The best order of 6 unequal ions in a linear harmonic trap

6 classical particles move on the x axis: 4 of kind A (charge q = 1, trap energy x²), 1 of kind B (charge q = 1, trap energy 1.5x²) and 1 of kind C (charge q = 4, trap energy 0.5x²). A pair at distance r adds qq′/r. Find the order in the ground state, and enclose its energy E₀.

Bounds, including the cost of other orders, are rounded outwards (lower ones down, upper ones up), and the closest rival's energy down and its slack up. Percentages come from the printed bounds.

Clusters first. Write each trap energy as kx²/2. The k total 12, so Lagrange's identity bounds the trap energy below by Σ_pairs kk′r²/24, and each pair can be minimized alone.
pair | number | energy | best r | minimum
AA | 6 | (1/6)r² + 1/r | 1.442 | 1.0400
AB | 4 | (1/4)r² + 1/r | 1.26 | 1.1906
AC | 4 | (1/12)r² + 4/r | 2.884 | 2.0801
BC | 1 | (1/8)r² + 4/r | 2.52 | 2.3811
So E₀ ≥ 21.70. The sum of a triple's three such pair energies has the minimum (certified as below) AAA 3.481 (×4), ABA 3.665 (×6), AAC 5.411 (×6), ABC 5.750 (×4). Each pair lies in 4 triples, and dividing the total by 4 gives E₀ ≥ 22.84. The 15 clusters of 4, divided by 6, give 24.03. The 6 clusters of 5, divided by 4, give 24.83.

In a fixed order each pair energy is convex in x′ − x, so it lies above its tangent at trial positions, a constant force qq′/r². The particles then decouple. With G the net force on one from the others, minimizing kx²/2 − Gx gives E ≥ E_trial − Σ (kx − G)²/(2k) for that whole order. Take AABAAC at −1.58, −0.87, −0.24, 0.37, 1.03, 2.83. For each later particle, a row gives the distance, the pair energy and the force on that particle.
A₁ | 0.71, 1.4085, 1.9837 | 1.34, 0.7463, 0.5569 | 1.95, 0.5128, 0.263 | 2.61, 0.3831, 0.1468 | 4.41, 0.907, 0.2057
A₂ | 0.63, 1.5873, 2.5195 | 1.24, 0.8065, 0.6504 | 1.9, 0.5263, 0.277 | 3.7, 1.0811, 0.2922
B₃ | 0.61, 1.6393, 2.6874 | 1.27, 0.7874, 0.62 | 3.07, 1.3029, 0.4244
A₄ | 0.66, 1.5152, 2.2957 | 2.46, 1.626, 0.661
A₅ | 1.8, 2.2222, 1.2346
particle | G | kx | slack
A₁ | −3.1561 | −3.16 | 3.8×10⁻⁶
A₂ | −1.7554 | −1.74 | 5.9×10⁻⁵
B₃ | −0.6554 | −0.72 | 0.00070
A₄ | 0.6441 | 0.74 | 0.0023
A₅ | 2.1049 | 2.06 | 0.00050
C₆ | 2.8179 | 2.83 | 7.3×10⁻⁵
The rows' pair energies sum to 3.9577 + 4.0012 + 3.7296 + 3.1412 + 2.2222, and the trap adds 8.5420. The minimum for AABAAC is therefore in [25.5902, 25.5939].

trial for AABAAC | lower | upper | gap/E₀
equal spacing 0.9 from −1.95, matched to the equilibrium | 4 | 29 | 98%
equilibrium rounded to 0.1 | 25.22 | 25.65 | 1.7%
equilibrium rounded to 0.01 | 25.5902 | 25.5939 | 0.014%
equilibrium rounded to 0.001 | 25.593581 | 25.593596 | 5.9×10⁻⁵%
Measured from the final upper bound, the cluster bounds leave 15%, 11%, 6.1% and 3.0%.

The closest rival, AAABAC, taken at −1.62, −0.92, −0.3, 0.3, 0.98, 2.79, has the unbalanced forces 0.0004, 0.04, −0.032, 0.013, 0.017, −0.009, so it can't go below its energy less its slack, 25.6133 − 0.0008 = 25.6125. Certifying all 15 orders (up to reflection) at their equilibria, in interval arithmetic, took 0.02 s.
rank | order | spacings | E, at least
1 | AABAAC | 0.71, 0.63, 0.60, 0.67, 1.80 | 25.593593
2 | AAABAC | 0.70, 0.62, 0.60, 0.68, 1.81 | 25.6132
3 | ABAAAC | 0.74, 0.59, 0.60, 0.66, 1.79 | 25.911
4 | AAAABC | 0.70, 0.61, 0.59, 0.62, 1.86 | 26.002
5 | BAAAAC | 0.61, 0.59, 0.59, 0.66, 1.79 | 26.64
6 | AAABCA | 0.69, 0.61, 0.60, 1.16, 0.99 | 31.57
7 | AABACA | 0.70, 0.62, 0.60, 1.14, 0.98 | 31.63
8 | ABAACA | 0.73, 0.57, 0.59, 1.14, 0.97 | 32.02
9 | ACAAAB | 0.97, 1.13, 0.59, 0.58, 0.59 | 32.82
10 | AAAACB | 0.68, 0.59, 0.58, 1.05, 0.87 | 33.82
11 | AABCAA | 0.69, 0.62, 0.97, 0.94, 0.66 | 33.96
12 | AACABA | 0.66, 0.93, 0.97, 0.57, 0.72 | 34.43
13 | AAACBA | 0.67, 0.59, 0.96, 0.90, 0.71 | 34.63
14 | AACAAB | 0.66, 0.93, 0.97, 0.57, 0.58 | 35.29
15 | AAACAB | 0.67, 0.59, 0.95, 0.91, 0.57 | 35.59
The first equilibrium's energy is at most 25.593594. So 25.593593 ≤ E₀ ≤ 25.593594, and the ground state is AABAAC. Any inequivalent order costs at least 0.019 more, about 0.074% of E₀.